Counting the bound states of a Hulthén potential with exponential terms

(a) A particle in three dimensions has H = −∇² + V with V = −4/(e^r − 1) + 2e^(−2r) (ħ²/2m = 1). How many levels E₀ < E₁ < … lie below the continuum among s states? Also enclose the highest of them.
(b) As in (a), with V = −6/(e^r − 1) + 2e^(−2r).

Bounds are rounded outwards (lower ones down, upper ones up). Gaps and percentages come from the rounded numbers as printed.

(a) All levels below are those among s states. On u = rψ, with u(0) = 0, H acts as −u″ + Vu. Put z = 1 − e^(−r) ∈ (0, 1), so that z′ = 1 − z and V = −4/z + 6 − 4z + 2z². The continuum starts at 0, which is also the min–max value of any level that doesn't exist.

The Hulthén potential V₀ = −4/z has levels eₙ = −(4 + (n + 1)²)²/(2n + 2)² while (n + 1)² < 4, and a continuum from −4. Since
  V − V₀ − 4 = 2 − 4z + 2z² = 2(1 − z)² ≥ 0
min–max gives E₁ ≥ −4 + 4 = 0. So there is at most one level among s states.

The state u = z e^(−ar) has ⟨zⁿ⁺¹⟩/⟨zⁿ⟩ = (n + 3)/(2a + n + 3), and kinetic energy a(a + 1). So ⟨H⟩ = a(a + 1) − 4(a + 1) + 6 − 12/(2a + 3) + 12/((a + 2)(2a + 3)), which has a minimum near a = 1.33, and a = 4/3 gives E₀ ≤ 28/9 − 28/3 + 6 − 36/17 + 54/85 = −1304/765 < −1.7045. That is below 0, so the count among s states is exactly one.

For real W(r), integrating ‖u′ + Wu‖² by parts gives H = A†A + U, with A = d/dr + W and U = V + W′ − W² (it is enough to treat u that vanish near r = 0). As A†A ≥ 0, E₀ ≥ inf U, and a number lies under U if the difference can be written with no negative term. With W = a/z + b, U = −(a² + a)/z² + (−2ab + a − 4)/z + 6 − b² − 4z + 2z², and inf U is largest near a = −0.954 and b = 2.29. For W = 34/15 − 14/(15z),
  W′ = 14/(15z²) − 14/(15z) and W² = 196/(225z²) − 952/(225z) + 1156/225
  U = 14/(225z²) − 158/(225z) + 194/225 − 4z + 2z²
  z²(U + 418/225) = 14/225 − 158z/225 + 68z²/25 − 4z³ + 2z⁴ = 2(z² − z + 1/6)² + (4/75)(z − 1/3)² + 1/1350 ≥ 0
so E₀ ≥ −418/225 > −1.8578.

So −1.8578 ≤ E₀ ≤ −1.7045, a gap of 9.0% of its binding energy. Numerically (uncertified) E₀ ≈ −1.70598. On the same scale the lower bound misses it by 8.9%, and the upper by 0.087%.

(b) Put z = 1 − e^(−r) ∈ (0, 1), so that z′ = 1 − z and V = −6/z + 8 − 4z + 2z².

The Hulthén potential V₀ = −9/z has levels eₙ = −(9 + (n + 1)²)²/(2n + 2)² while (n + 1)² < 9, and a continuum from −9. Since
  z(V − V₀ − 9) = 3 − z − 4z² + 2z³ = (1 − z)[2z(1 − z) + 3] ≥ 0
min–max gives E₂ ≥ −9 + 9 = 0. So there are at most two levels among s states.

Take φ = z e^(−r/2) and the orthogonal χ = (z − 3/4)φ. Matrix elements are taken as (g, Hh) = ∫(g′h′ + Vgh). Averaging over the normalized φ², ⟨zⁿ⁺¹⟩/⟨zⁿ⟩ = (n + 3)/(n + 4), so ⟨1/z²⟩ = 3, ⟨1/z⟩ = 3/2, ⟨z⟩ = 3/4, ⟨z²⟩ = 3/5, ⟨z³⟩ = 1/2 and ⟨z⁴⟩ = 3/7. Then
  (φ, Hφ) = ⟨1/z² − 9/z + 41/4 − 4z + 2z²⟩ = 3 − 27/2 + 41/4 − 3 + 6/5 = −41/20
  (φ, Hχ) = ⟨−3/(4z²) + 35/(4z) − 307/16 + 59z/4 − 11z²/2 + 2z³⟩ = −9/4 + 105/8 − 307/16 + 177/16 − 33/10 + 1 = 9/20
  (χ, Hχ) = ⟨9/(16z²) − 129/(16z) + 1729/64 − 287z/8 + 171z²/8 − 7z³ + 2z⁴⟩ = 27/16 − 387/32 + 1729/64 − 861/32 + 513/40 − 7/2 + 6/7 = −257/2240
  ‖χ‖² = ⟨9/16 − 3z/2 + z²⟩ = 9/16 − 9/8 + 3/5 = 3/80
The Ritz values solve (E + 41/20)(E + 257/84) = 27/5, so E₀ ≤ −1073/420 − √((53/105)² + 27/5) < −4.932 and E₁ ≤ −1073/420 + √((53/105)² + 27/5) < −0.176. That is below 0, so the count among s states is exactly two.

The Hulthén potential V₀ = −6/z has levels eₙ = −(6 + (n + 1)²)²/(2n + 2)² while (n + 1)² < 6, and a continuum from −6. Since
  V − V₀ − 6 = 2 − 4z + 2z² = 2(1 − z)² ≥ 0
min–max gives E₁ ≥ −25/4 + 6 = −1/4.

So −0.250 ≤ E₁ ≤ −0.176, a gap of 40% of its binding energy. Numerically (uncertified) E₁ ≈ −0.1848. On the same scale the lower bound misses it by 35%, and the upper by 4.8%.